Two electrons in a tilted box, in one dimension

Two electrons (ħ = m = 1) move in the continuum between hard walls at x = ±8, in the potential v(x) = 0.2x. They have the softened Coulomb repulsion w(r) = 1/√(r² + 0.0625). E is the lowest singlet, and E′ the lowest triplet.

Bounds, including those on w, one-electron levels and Onsager's cost, are rounded outwards (lower ones down, upper ones up). Gaps come from the printed numbers.

The lowest one-electron levels are:
orbital | free wavenumber | energy to first order in v | certified at least
1 | (1/16)π | 0.019 + 0 | −0.966
2 | (1/8)π | 0.077 + 0 | −0.491
3 | (3/16)π | 0.173 + 0 | −0.102
4 | (1/4)π | 0.308 + 0 | 0.242
5 | (5/16)π | 0.482 + 0 | 0.556
Dropping w gives E ≥ −2 × 0.966 = −1.932, and w ≥ w(16) ≥ 0.062 raises that to −1.870.

Onsager: w is positive definite, so the two electrons with countercharges 0.5 and 0.4 at −6.5 and −3.5 have energy ≥ 0, self-terms included. In place of their repulsion, v gains 0.5w(|x + 6.5|) + 0.4w(|x + 3.5|), at a cost of ½(2 + 0.5² + 0.4²)w(0) + 0.2w(3) ≤ 4.887. The new levels give E ≥ −2 × 0.015 − 4.887 = −4.917, worse than dropping w.

A preliminary trial state gives E ≤ −1.06. Bazley's inequality w ≥ P[P(w + c)⁻¹P]⁻¹P − c holds for any projection P and shift c > 0. If P keeps the orbital products with energy under the cutoff −1.06 + c, all others stay at or above −1.06, and a finite matrix gives the bound. For the orbitals (1,1) alone, ⟨w⟩ ≈ 1.482 would become 1/0.6448 − 0.5 ≈ 1.051 at c = 0.5. The cutoff −0.56 keeps six singlets and gives −1.080. The best trial state's main configurations in the first eight orbitals have these uncertified weights.
orbitals | energy | in that matrix's lowest state | in the best trial state
(1,1) | −2 × 0.966 = −1.932 | 0.4390 | 0.3825
(1,2) | −0.966 − 0.491 = −1.457 | 0.3263 | 0.3497
(1,3) | −0.966 − 0.102 = −1.068 | 0.1332 | 0.1526
(2,2) | −2 × 0.491 = −0.982 | 0.0924 | 0.1007
(1,4) | −0.966 + 0.242 = −0.724 | 0.0050 | 0.0059
(2,3) | −0.491 − 0.102 = −0.593 | 0.0041 | 0.0041
(1,5) | −0.966 + 0.556 = −0.410 | left out | 0.0015
all others | – | under 0.0005 | 0.0030

Rayleigh–Ritz gives upper bounds, and gaps are relative to w's effect, 0.862.
c | cutoff | states | lower | upper | gap | time
0.5 | −0.56 | 6 | −1.080 | −1.061 | 2.2% | 30 ms
1.5 | 0.44 | 15 | −1.0735 | −1.0665 | 0.81% | 30 ms
3 | 1.94 | 38 | −1.0716 | −1.0684 | 0.37% | 40 ms
10 | 8.94 | 180 | −1.07034 | −1.06989 | 0.052% | 80 ms
30 | 28.94 | 584 | −1.070171 | −1.070130 | 0.0048% | 0.45 s
So −1.070171 ≤ E ≤ −1.070130. The trial state has ⟨w⟩ ≈ 0.445 and largest natural occupations 1.501, 0.472, 0.025, 0.001.

The same method encloses the other state.
state | bound without w | main orbitals and weight | lower | upper | minus E
lowest triplet | −1.457 | (1,2), 88% | −1.0378215 | −1.0378132 | [0.0323085, 0.0323578]

Other repulsions give:
w | E | E′ − E
0.1/√(r² + 0.0625) | [−1.78896, −1.78894] | [0.38121, 0.38124]
0.25/√(r² + 0.0625) | [−1.60225, −1.60220] | [0.26355, 0.26361]
0.5/√(r² + 0.0625) | [−1.36235, −1.36227] | [0.13158, 0.13168]
1.5/√(r² + 0.0625) | [−0.87874, −0.87871] | [0.00924, 0.00929]